Diamagnetism and the Landau bound combined

(a) A particle in the plane has H = Π² + V, where Π = p − A and ħ = 2m = 1. The field curl A is B = 4r², and V = r²/2 + r. Enclose its lowest energy E₀ over all angular momenta.
(b) As in (a), with V = r² + r.
(c) As in (a), with V = 2r² + r.

Bounds are rounded outwards (lower ones down, upper ones up). Gaps and percentages come from the rounded numbers as printed.

(a) As [Π₁, Π₂] = iB, Π² − B is a square. By the diamagnetic inequality also Π² ≥ div W − W² for any radial field W, with div W = W′ + W/r. Mixing them in shares θ and 1 − θ gives H ≥ U = V + θB + (1 − θ)(div W − W²).

θ = 1 has U = 9r²/2 + r, and so E₀ ≥ 0.

θ = 0 with W = 2r/3 + 1/3 has
  U = r²/2 + r + (−4r²/9 − 4r/9 + 11/9 + 1/(3r)) = r²/18 + 5r/9 + 11/9 + 1/(3r)
  r(U − 2) = r³/18 + 5r²/9 − 7r/9 + 1/3 = (49/108)(r − 6/7)² + r³/18 + 11r²/108 ≥ 0
so E₀ ≥ 2.

θ = 1/3 with W = 8r/5 + 1/5 has
  U = r²/2 + r + (1/3)·4r² + (2/3)(−64r²/25 − 16r/25 + 79/25 + 1/(5r)) = 19r²/150 + 43r/75 + 158/75 + 2/(15r)
  r(U − 8/3) = 19r³/150 + 43r²/75 − 14r/25 + 2/15 = (r − 1/3)²(19r/150 + 127/360) + (61/200)(r − 5/9)² ≥ 0
so E₀ ≥ 8/3 > 2.66.

Upper bound. Take A azimuthal, of size r³. Radial states see the potential r⁶ + r²/2 + r. The state ψ = e^(−a²r²/2) has ⟨rⁿ⁺²⟩/⟨rⁿ⟩ = (n + 2)/(2a²) and ⟨r⟩ = √π/(2a), and kinetic energy a². So ⟨H⟩ = a² + 6/a⁶ + 1/(2a²) + √π/(2a), which has a minimum near a = 1.48, and a = 3/2 gives E₀ ≤ 9/4 + 128/243 + 2/9 + √π/3 = 2915/972 + √π/3 < 3.59.

So 2.66 ≤ E₀ ≤ 3.59, a gap of 35% of ⟨Π²⟩ (2.64). Numerically (uncertified) E₀ ≈ 3.505. On the same scale the lower bounds 0.00, 2.00 and 2.66 miss it by 133%, 57% and 32%, and the upper by 3.2%.

(b) θ = 1 has U = 5r² + r, and so E₀ ≥ 0.

θ = 0 with W = r + 1/4 has
  U = r² + r + (−r² − r/2 + 31/16 + 1/(4r)) = r/2 + 31/16 + 1/(4r)
  r(U − 21/8) = r²/2 − 11r/16 + 1/4 = (1/2)(r − 11/16)² + 7/512 ≥ 0
so E₀ ≥ 21/8 = 2.625.

θ = 1/3 with W = 9r/5 + 1/5 has
  U = r² + r + (1/3)·4r² + (2/3)(−81r²/25 − 18r/25 + 89/25 + 1/(5r)) = 13r²/75 + 13r/25 + 178/75 + 2/(15r)
  r(U − 44/15) = 13r³/75 + 13r²/25 − 14r/25 + 2/15 = (r − 1/2)²(13r/75 + 173/600) + (81/200)(r − 7/18)² ≥ 0
so E₀ ≥ 44/15 > 2.933.

Upper bound. Take A azimuthal, of size r³. Radial states see the potential r⁶ + r² + r. The state ψ = e^(−a²r²/2) has ⟨rⁿ⁺²⟩/⟨rⁿ⟩ = (n + 2)/(2a²) and ⟨r⟩ = √π/(2a), and kinetic energy a². So ⟨H⟩ = a² + 6/a⁶ + 1/a² + √π/(2a), which has a minimum near a = 1.51, and a = 3/2 gives E₀ ≤ 9/4 + 128/243 + 4/9 + √π/3 = 3131/972 + √π/3 < 3.813.

So 2.933 ≤ E₀ ≤ 3.813, a gap of 33% of ⟨Π²⟩ (2.67). Numerically (uncertified) E₀ ≈ 3.7426. On the same scale the lower bounds 0.000, 2.625 and 2.933 miss it by 140%, 42% and 30%, and the upper by 2.6%.

(c) θ = 1 has U = 6r² + r, and so E₀ ≥ 0.

θ = 0 with W = 7r/5 + 1/5 has
  U = 2r² + r + (−49r²/25 − 14r/25 + 69/25 + 1/(5r)) = r²/25 + 11r/25 + 69/25 + 1/(5r)
  r(U − 10/3) = r³/25 + 11r²/25 − 43r/75 + 1/5 = (r − 2/3)²(r/25 + 9/20) + 13r²/300 + 2r/225 ≥ 0
so E₀ ≥ 10/3 > 3.33.

θ = 1/4 with W = 2r + 1/6 has
  U = 2r² + r + (1/4)·4r² + (3/4)(−4r² − 2r/3 + 143/36 + 1/(6r)) = r/2 + 143/48 + 1/(8r)
  r(U − 167/48) = r²/2 − r/2 + 1/8 = (1/2)(r − 1/2)² ≥ 0
so E₀ ≥ 167/48 > 3.47.

Upper bound. Take A azimuthal, of size r³. Radial states see the potential r⁶ + 2r² + r. The state ψ = e^(−a²r²/2) has ⟨rⁿ⁺²⟩/⟨rⁿ⟩ = (n + 2)/(2a²) and ⟨r⟩ = √π/(2a), and kinetic energy a². So ⟨H⟩ = a² + 6/a⁶ + 2/a² + √π/(2a), which has a minimum near a = 1.55, and a = 3/2 gives E₀ ≤ 9/4 + 128/243 + 8/9 + √π/3 = 3563/972 + √π/3 < 4.26.

So 3.47 ≤ E₀ ≤ 4.26, a gap of 29% of ⟨Π²⟩ (2.74). Numerically (uncertified) E₀ ≈ 4.191. On the same scale the lower bounds 0.00, 3.33 and 3.47 miss it by 153%, 31% and 26%, and the upper by 2.5%.